The order of 2 forms of C₄H₃ClS, by two-sided energy bounds

A. 2-Chlorothiophene, C₄H₃ClS, is the planar ring S–C(Cl)–CH–CH–CH, numbered 1 to 5 in that order, with Cl6 on C2. The ring atoms lie on a circle in the yz plane, with z pointing from its centre to S1 and numbers increasing from +z towards +y, and outside bonds are radial. It has S1–C2 = 1.73, C2–C3 = 1.39, C3–C4 = 1.42, C4–C5 = 1.38, C5–S1 = 1.72, C2–Cl6 = 1.72 and C–H = 1.09 Å. Its state is the lowest ¹A′ in Cs, from π₁² π₂² π₃² π₄².
B. 3-Chlorothiophene, C₄H₃ClS, is the planar ring S–CH–C(Cl)–CH–CH, numbered 1 to 5 in that order, with Cl6 on C3. The ring atoms lie on a circle in the yz plane, with z pointing from its centre to S1 and numbers increasing from +z towards +y, and outside bonds are radial. It has S1–C2 = 1.72, C2–C3 = 1.38, C3–C4 = 1.42, C4–C5 = 1.38, C5–S1 = 1.72, C3–Cl6 = 1.74 and C–H = 1.09 Å. Its state is the lowest ¹A′ in Cs, from π₁² π₂² π₃² π₄².

At each geometry Ĥ is the Coulomb Hamiltonian of 8 π electrons (52 more are frozen) in 6 orbitals: the highest occupied π orbitals of restricted Hartree–Fock in cc-pVDZ, and the virtual combinations that complete the STO-3G π space by largest overlap. Its rounded integrals define a finite-basis problem, not the continuum one. Bound the energy differences, in mEh, from k Lanczos steps on each Hartree–Fock (HF) determinant. Bounds are rounded outwards. Widths are taken from the printed bounds; other table entries, intermediate steps and diagnostics use unrounded values.

As exceptions, Ritz differences, bounds on differences and percentages based on them come from bounds that are already rounded. The percentage after “at least” is rounded down.

Count each spectrum from its own HF energy (−1010.219 Eh for A), so that the first Lanczos element is a₁ = 0. Later diagonal elements are a_k, and off-diagonal ones b_k. β is the second level rounded down, proved by an untimed Cholesky factorization of the whole matrix with its lowest state lifted. Percentages are the largest uncertified weights of excitations.
form | HF energy | states | second level | β | largest part of b₁² | b₁ | a₂ | b₂
A | 0 | 105 | 56% π₃ → π₅ | 242 | 16% π₄² → π₅² | 188.74 | 802.61 | 306.74
B | −8.26027 | 105 | 42% π₃ → π₅ | 242 | 14% π₄² → π₅² | 189.33 | 806.98 | 306.71

The lowest Ritz value U is an upper bound, and Temple's U − σ²/(β − U) a lower one. Lehmann's, the best from the same moments, is the lowest level after adding the diagonal element that makes β an eigenvalue. Take k = 2. For B, U = 806.98/2 − √(806.98²/4 + 189.33²) ≈ −42.21, with the residual σ = 306.71×42.21/√(189.33² + 42.21²) = 66.74, so Temple gives −42.21 − 66.74²/284.21 ≈ −57.9. Lehmann's extra element is 242 + 306.71²/(806.98 − 242 + 189.33²/242) = 373.9, which gives −55.7. For A, U = 802.61/2 − √(802.61²/4 + 188.74²) ≈ −42.17, with the residual σ = 306.74×42.17/√(188.74² + 42.17²) = 66.89, so Temple gives −42.17 − 66.89²/284.17 ≈ −58.0. Lehmann's extra element is 242 + 306.74²/(802.61 − 242 + 188.74²/242) = 374.9, which gives −55.7.

To enclose the difference between A and B (uncertified, 8.168), start from that of the HF energies, add a bound on the first one's correlation energy, and subtract the opposite bound on the second's. The correlation energies shown use Lehmann's bound:
k | ms | correlation, B | correlation, A | Ritz difference (no bound) | Temple | Lehmann | width/difference
1 | 0.3 | [−148.2, 0] | [−147.3, 0] | 8.3 | [−139.1, 156.5] | [−139.1, 156.5] | 36
2 | 0.5 | [−55.7, −42.2] | [−55.7, −42.1] | 8.4 | [−7.6, 24.1] | [−5.3, 21.9] | 3.3
3 | 0.7 | [−48.1, −45.9] | [−48.3, −46.0] | 8.16 | [5.1, 11.0] | [5.8, 10.4] | 0.56
4 | 0.8 | [−46.99, −46.60] | [−47.11, −46.67] | 8.19 | [7.58, 8.72] | [7.75, 8.59] | 0.10
6 | 1 | [−46.768, −46.745] | [−46.863, −46.835] | 8.17 | [8.116, 8.214] | [8.142, 8.194] | 0.0064
8 | 1 | [−46.758, −46.756] | [−46.851, −46.848] | 8.17 | [8.163, 8.172] | [8.165, 8.171] | 0.00073

Against the uncertified −46.757 and −46.849, the printed upper bounds at k = 4 are off by 0.157 and 0.179, which cancel to 0.022 in their difference. In the enclosure they add, along with Lehmann's 0.233 and 0.261, to 0.83 before its own rounding. The first row to prove that A lies above B is k = 3. Correlation within this space lowers the difference by at least 1.0%.

form | largest weights (uncertified) | correlation, k = 8 | above B | kJ/mol | CCSD(T), kJ/mol
A | 94% RHF and 1.9% π₄² → π₅² | [−46.851, −46.848] | [8.165, 8.171] | [21.43, 21.46] | 17.5
B | 94% RHF and 1.4% π₄² → π₅² | [−46.758, −46.756] | 0 | 0 | 0

The last column, uncertified, correlates the valence electrons in all of cc-pVDZ. It puts A 18% below the middle of its interval, an effect of the small space that the bounds do not cover.